One electron on the bare nuclei of C₅H₆O (SMILES C=C/C=C\C=O)

The 12 nuclei of C₅H₆O are fixed by this idealized Z-matrix, in bohr and degrees:
C1
C2 C1 2.55
C3 C2 2.75 C1 123
C4 C3 2.55 C2 128 C1 180
C5 C4 2.8 C3 126 C2 0
O6 C5 2.3 C4 121 C3 180
H7 C1 2.05 C2 122 C3 0
H8 C1 2.05 C2 120 C3 180
H9 C2 2.05 C1 118 H7 180
H10 C3 2.05 C2 116 C1 0
H11 C4 2.05 C3 120 C2 180
H12 C5 2.1 C4 117 C3 0
One nonrelativistic electron in ℝ³ has H = −½Δ − Σ Zᵢ/rᵢ in atomic units. We enclose the deepest levels of this ion, C₅H₆O⁴³⁺.

Bounds are rounded outwards (lower ones down, upper ones up). Percentages come from the printed numbers.

Near a nucleus Z, the other 11 attract by Φ + U₁ + U₂ + …, where the multipole Uₗ has the angular mean square (Mₗrˡ)²/(2l+1), so M₁ is the field. Its 1s level should be near e = −Z²/2 − Φ. Distances are shown rounded, but all sums use them unrounded.
C1: Φ = 6/2.55 + 6/4.66 + 6/7.06 + 6/8.44 + 8/10.7 + 2×1/2.05 + 1/3.95 + 1/5.05 + 1/8.65 + 1/7.79 ≈ 7.619, so e ≈ −25.619. The fields, 0.92 from C2, 0.28 from C3, 0.24 from H7, 0.24 from H8 and 7 more, combine to M₁ = 1.31; M₂ = 0.456 and M₃ = 0.214.
C2: Φ = 6/2.55 + 6/2.75 + 6/4.76 + 6/5.89 + 8/8.18 + 1/4.03 + 1/3.99 + 1/2.05 + 1/4.09 + 1/6.58 + 1/5.31 ≈ 9.362, so e ≈ −27.362. The fields, 0.92 from C1, 0.79 from C3, 0.26 from C4, 0.24 from H9 and 7 more, combine to M₁ = 0.688; M₂ = 0.549 and M₃ = 0.241.
C3: Φ = 6/4.66 + 6/2.75 + 6/2.55 + 6/4.77 + 8/6.81 + 1/5.17 + 1/6.51 + 1/4.15 + 1/2.05 + 1/3.99 + 1/5.26 ≈ 9.773, so e ≈ −27.773. The fields, 0.92 from C4, 0.79 from C2, 0.28 from C1, 0.26 from C5 and 7 more, combine to M₁ = 0.915; M₂ = 0.573 and M₃ = 0.244.
C4: Φ = 6/7.06 + 6/4.76 + 6/2.55 + 6/2.8 + 8/4.45 + 1/7.71 + 1/8.75 + 1/5.32 + 1/3.91 + 1/2.05 + 1/4.19 ≈ 9.819, so e ≈ −27.819. The fields, 0.92 from C3, 0.77 from C5, 0.40 from O6, 0.26 from C2 and 7 more, combine to M₁ = 0.927; M₂ = 0.575 and M₃ = 0.241.
C5: Φ = 6/8.44 + 6/5.89 + 6/4.77 + 6/2.8 + 8/2.3 + 1/9.60 + 1/9.70 + 1/5.39 + 1/6.54 + 1/4.09 + 1/2.1 ≈ 9.876, so e ≈ −27.876. The fields, 1.5 from O6, 0.77 from C4, 0.26 from C3, 0.23 from H12 and 7 more, combine to M₁ = 0.837; M₂ = 0.764 and M₃ = 0.361.
O6: Φ = 6/10.7 + 6/8.18 + 6/6.81 + 6/4.45 + 6/2.3 + 1/11.8 + 1/12.0 + 1/7.64 + 1/8.36 + 1/4.82 + 1/3.85 ≈ 7.019, so e ≈ −39.019. The fields, 1.1 from C5, 0.30 from C4, 0.13 from C3, 0.090 from C2 and 7 more, combine to M₁ = 1.79; M₂ = 0.582 and M₃ = 0.223.

Cutting space into disjoint balls and their exterior, with Neumann conditions, lowers every level. For a nucleus alone in a ball of radius d, the slopes of hydrogen's regular s and p solutions at Zd give floors, in units of Z²: O (d = 1.1) has its first two levels above −0.501×64 and −0.151×64; C (d = 0.9) has its first two levels above −0.504×36 and −0.183×36; H (d = 0.6) has no level under −2.557. In C5's ball the others attract by at most Σ Z/(distance − 0.9) ≈ 6/7.54 + 6/4.99 + 6/3.87 + 6/1.9 + 8/1.4 + 1/8.70 + 1/8.80 + 1/4.49 + 1/5.64 + 1/3.19 + 1/1.2, which rounds up to 14.2. The exterior's potential is harmonic, so it is lowest on some ball's surface. For each ball, here are that attraction, the floors under its first two levels, and the floor under the potential on its surface.
ball | others | first | second | surface
C1 | 10.5 | −28.7 | −17.1 | −17.2
C2 | 13.0 | −31.2 | −19.6 | −19.7
C3, C4 | 13.6 | −31.8 | −20.2 | −20.3
C5 | 14.2 | −32.4 | −20.8 | −20.9
O6 | 10.5 | −42.6 | −20.2 | −17.8
H9 (the worst H) | 12.4 | −15.0 | – | −14.1
So at most 6 levels lie under ρ = −20.9, set by C5's surface, and the ground energy is at least −42.6, against −968 for the united atom.

With that count, Temple's lower bound lies about σ²/(−20.9 − e) under the energy of a trial function with variance σ². A plain 1s has σ² ≈ M₁²/Z² + 9M₂²/2Z⁴ + 45M₃²/Z⁶. The factor 1 + Σ Uₗ(1/(lZ²) + r/((l+1)Z)), over l ≤ L, cancels those multipoles and gains about 9M₁²/4Z⁴ + 15M₂²/2Z⁶ + 525M₃²/8Z⁸.
C1: σ² ≈ 1.31²/36 + 0.456²/288 + 0.214²/1037 ≈ 0.048, and with every remainder bounded it is at most 0.049, costing 0.049/4.72 = 0.010. Polarizing gains 0.0030 + 3.3×10⁻⁵ + 1.8×10⁻⁶, and leaves σ² ≤ 0.0012, 0.00017, 0.00011 for L = 1, 2, 3.
C2: σ² ≈ 0.688²/36 + 0.549²/288 + 0.241²/1037 ≈ 0.014, and with every remainder bounded it is at most 0.015, costing 0.015/6.46 = 0.0023. Polarizing gains 0.00082 + 4.8×10⁻⁵ + 2.3×10⁻⁶, and leaves σ² ≤ 0.0012, 8.7×10⁻⁵, 1.6×10⁻⁵ for L = 1, 2, 3.
C3: σ² ≈ 0.915²/36 + 0.573²/288 + 0.244²/1037 ≈ 0.024, and with every remainder bounded it is at most 0.025, costing 0.025/6.87 = 0.0036. Polarizing gains 0.0015 + 5.3×10⁻⁵ + 2.3×10⁻⁶, and leaves σ² ≤ 0.0013, 0.00011, 3.0×10⁻⁵ for L = 1, 2, 3.
C4: σ² ≈ 0.927²/36 + 0.575²/288 + 0.241²/1037 ≈ 0.025, and with every remainder bounded it is at most 0.026, costing 0.026/6.92 = 0.0038. Polarizing gains 0.0015 + 5.3×10⁻⁵ + 2.3×10⁻⁶, and leaves σ² ≤ 0.0013, 0.00011, 3.0×10⁻⁵ for L = 1, 2, 3.
C5: σ² ≈ 0.837²/36 + 0.764²/288 + 0.361²/1037 ≈ 0.022, and with every remainder bounded it is at most 0.022, costing 0.022/6.98 = 0.0032. Polarizing gains 0.0012 + 9.4×10⁻⁵ + 5.1×10⁻⁶, and leaves σ² ≤ 0.0024, 0.00023, 5.0×10⁻⁵ for L = 1, 2, 3.
O6: σ² ≈ 1.79²/64 + 0.582²/910 + 0.223²/5825 ≈ 0.050, and with every remainder bounded it is at most 0.051, costing 0.051/18.1 = 0.0028. Polarizing gains 0.0018 + 9.7×10⁻⁶ + 1.9×10⁻⁷, and leaves σ² ≤ 0.00053, 3.9×10⁻⁵, 2.7×10⁻⁵ for L = 1, 2, 3.

Lehmann's method treats the 6 functions together: if (H−λ)(H−ρ) is negative on the span of m of them, m levels lie between λ and ρ. Terms between sites are bounded by Cauchy–Schwarz. This and Ritz's upper bounds take 0.9 s of interval arithmetic. The table has each level's enclosure without polarization, its widths before rounding as L grows, and the best enclosure.
level | near | L=0 | widths at L=1, 2, 3 | best | width/Φ
1 | O6 | [−39.0214, −39.0185] | 3×10⁻⁵, 2×10⁻⁶, 1×10⁻⁶ | [−39.020335, −39.020332] | 4×10⁻⁵%
2 | C5 | [−27.8789, −27.8757] | 0.0003, 4×10⁻⁵, 1×10⁻⁵ | [−27.87706, −27.87704] | 0.0002%
3 | C4 | [−27.8227, −27.8189] | 0.0002, 4×10⁻⁵, 3×10⁻⁵ | [−27.82049, −27.82045] | 0.0004%
4 | C3 | [−27.7765, −27.7727] | 0.0002, 4×10⁻⁵, 2×10⁻⁵ | [−27.77434, −27.77430] | 0.0004%
5 | C2 | [−27.3643, −27.3619] | 0.0002, 1×10⁻⁵, 4×10⁻⁶ | [−27.362860, −27.362855] | 5×10⁻⁵%
6 | C1 | [−25.630, −25.619] | 0.0002, 3×10⁻⁵, 2×10⁻⁵ | [−25.62249, −25.62246] | 0.0004%

The C levels spread over at least 2.25, from C5 up to C1. To more digits C1's e is in [−25.6194439, −25.6194438], so level 6 lies between 0.00301 and 0.00305 below it. The balls' −42.6 was 9.2% too low.